The vertical singlet–triplet gap of benzoyl chloride, by partitioning

Benzoyl chloride, C₇H₅ClO, has the SMILES ClC(=O)c1ccccc1, whose order numbers its heavy atoms. It is held planar, with these (y, z) in Å: Cl1 (1.27, 3.27), C2 (−0.25, 2.32), O3 (−1.30, 2.90), C4 (−0.07, 0.85), C5 (1.18, 0.22), C6 (1.26, −1.17), C7 (0.10, −1.94), C8 (−1.16, −1.32), C9 (−1.24, 0.07). Hydrogens lie on the outer bisectors, with C–H = 1.09 Å. Ĥ is the Coulomb Hamiltonian of 8 of its 10 valence π electrons (64 electrons in all are frozen) in 8 orbitals: π₂² π₃² π₄² π₅² of Hartree–Fock (RHF) in 6-31G, and the 4 virtual π combinations closest to the STO-3G space. Its rounded integrals define a finite-basis problem, not the continuum one. Energies are in mEh, with totals counted from E(RHF) = −802.179 Eh. The Fock levels are π₂ −523 (16% each on C6 and C7), π₃ −464 (83% on Cl1), π₄ −369 (32% on C4), π₅ −363 (27% each on C6 and C9), π₆ 122 (28% on C2), π₇ 208 (27% on C9), π₈ 265 (29% on C2) and π₉ 439 (19% on C4). Percentages are uncertified weights of orbitals on atoms and, below, of vectors in excitations i → a of the RHF determinant (only the largest are listed). The active orbitals are then relaxed to minimize the mean energy of the two states below (CASSCF), and keep their names.

Bound G = E(triplet) − E(singlet) between the lowest states of each spin in these orbitals (labels in Cs), from growing sets of perturbatively selected configurations. Bounds are rounded outwards. Widths are taken from the printed bounds; other table entries, intermediate steps and diagnostics use unrounded values.

As an exception, the bounds on G come from the printed bounds on the two energies. The Ritz bound U is rounded up.

Each set starts from the heaviest configuration in its spin's lowest state, as found by an untimed diagonalization. The kept configurations give a Ritz bound U, with residual r. Replacing Ĥ's block among the others by anything smaller gives a lower bound, as a small Schur complement. Two choices are a flat floor q, and a scaled diagonal U + κ(D − U), with D each configuration's mean energy. The best q and κ are found from that whole block, and proved by Cholesky factorizations. For small r, the scaled bound is usually about U − e₂/κ, where e₂ = Σr²/(D − U) is the second-order correction.

The singlet (1764 ¹A′ states) starts from RHF's occupations. Its largest second-order terms are 11.4 (π₅² → π₇²), 9.48 (π₄ π₅ → π₆ π₇) and 6.46 (π₄ π₅ → π₇ π₈). With a residual norm of 227.95 and q = 103, the flat bound is 52.36 − √(50.64² + 227.95²) ≈ −181.2.
kept | ms | U | ‖r‖ | q | flat bound | e₂ | κ | scaled bound | state that limits κ
1 | 1700 | 1.8 | 228 | 103 | −181.2 | 67.6 | 0.22 | −154.8 | 34% π₅ → π₆
6 | 1700 | −24.2 | 200 | 103 | −182.6 | 41.9 | 0.26 | −140.9 | 32% π₅ → π₆
28 | 1500 | −61.1 | 118 | 104 | −138.1 | 11.4 | 0.30 | −99.7 | 30% π₅ → π₆
108 | 1300 | −71.8 | 60.0 | 123 | −100.6 | 2.32 | 0.35 | −79.6 | 29% π₅ → π₆
313 | 1500 | −74.1 | 28.6 | 165 | −79.3 | 0.467 | 0.46 | −75.3 | 30% π₅ → π₆
795 | 2700 | −74.655 | 9.72 | 530 | −74.830 | 0.0461 | 0.64 | −74.733 | 6.6% π₂² π₃ → π₇ π₈²
With 313 kept, the scaled bound is 0.59 under the uncertified −74.707, and the flat one 4.6. Plain U − e₂ is no bound: with 1 kept it gives −65.8, above that −74.707.

The triplet (2352 ³A′ states) starts from π₄ → π₆. Left outside is a state that is 77% π₅ → π₇, too low for a useful κ. With a residual norm of 235.79 and q = 94, the flat bound is 140.46 − √(46.46² + 235.79²) ≈ −99.9.
kept | ms | U | ‖r‖ | q | flat bound | e₂ | κ | scaled bound | state that limits κ
1 | 2100 | 187.0 | 236 | 94 | −99.9 | – | – | – | 77% π₅ → π₇
7 | 2000 | 147.0 | 231 | 101 | −114.7 | – | – | – | 59% π₅ → π₆
33 | 3200 | 94.5 | 163 | 162 | −52.9 | 26.7 | 0.20 | −5.7 | 27% π₄ → π₇
131 | 3600 | 68.7 | 88.4 | 216 | −20.0 | 6.04 | 0.29 | 13.0 | 26% π₂ → π₇
404 | 3400 | 63.0 | 41.1 | 234 | −12.0 | 1.13 | 0.34 | 48.5 | 32% π₂ → π₇
1058 | 6300 | 61.72 | 14.5 | 358 | 60.74 | 0.117 | 0.59 | 61.50 | 3.8% π₃ π₄² π₅² → π₆² π₇ π₈ π₉
With 404 kept, the scaled bound is 13 under the uncertified 61.586, and the flat one 74. Plain U − e₂ is no bound: with 33 kept it gives 67.8, above that 61.586. Ignoring the signs outside the kept 404, as Gershgorin's discs do, would cut κ from 0.34 to −0.82.

Row by row, with the better lower bound, G lies in [−101.7, 341.8], [−90.5, 287.9], [55.4, 194.2], [84.8, 148.3], [122.6, 138.3] and [136.155, 136.453]. The last is [3.7049, 3.7131] eV, with a width of 0.22% of the uncertified |G| = 136.3 mEh. In this space the singlet is lower, as row 3 is the first to show.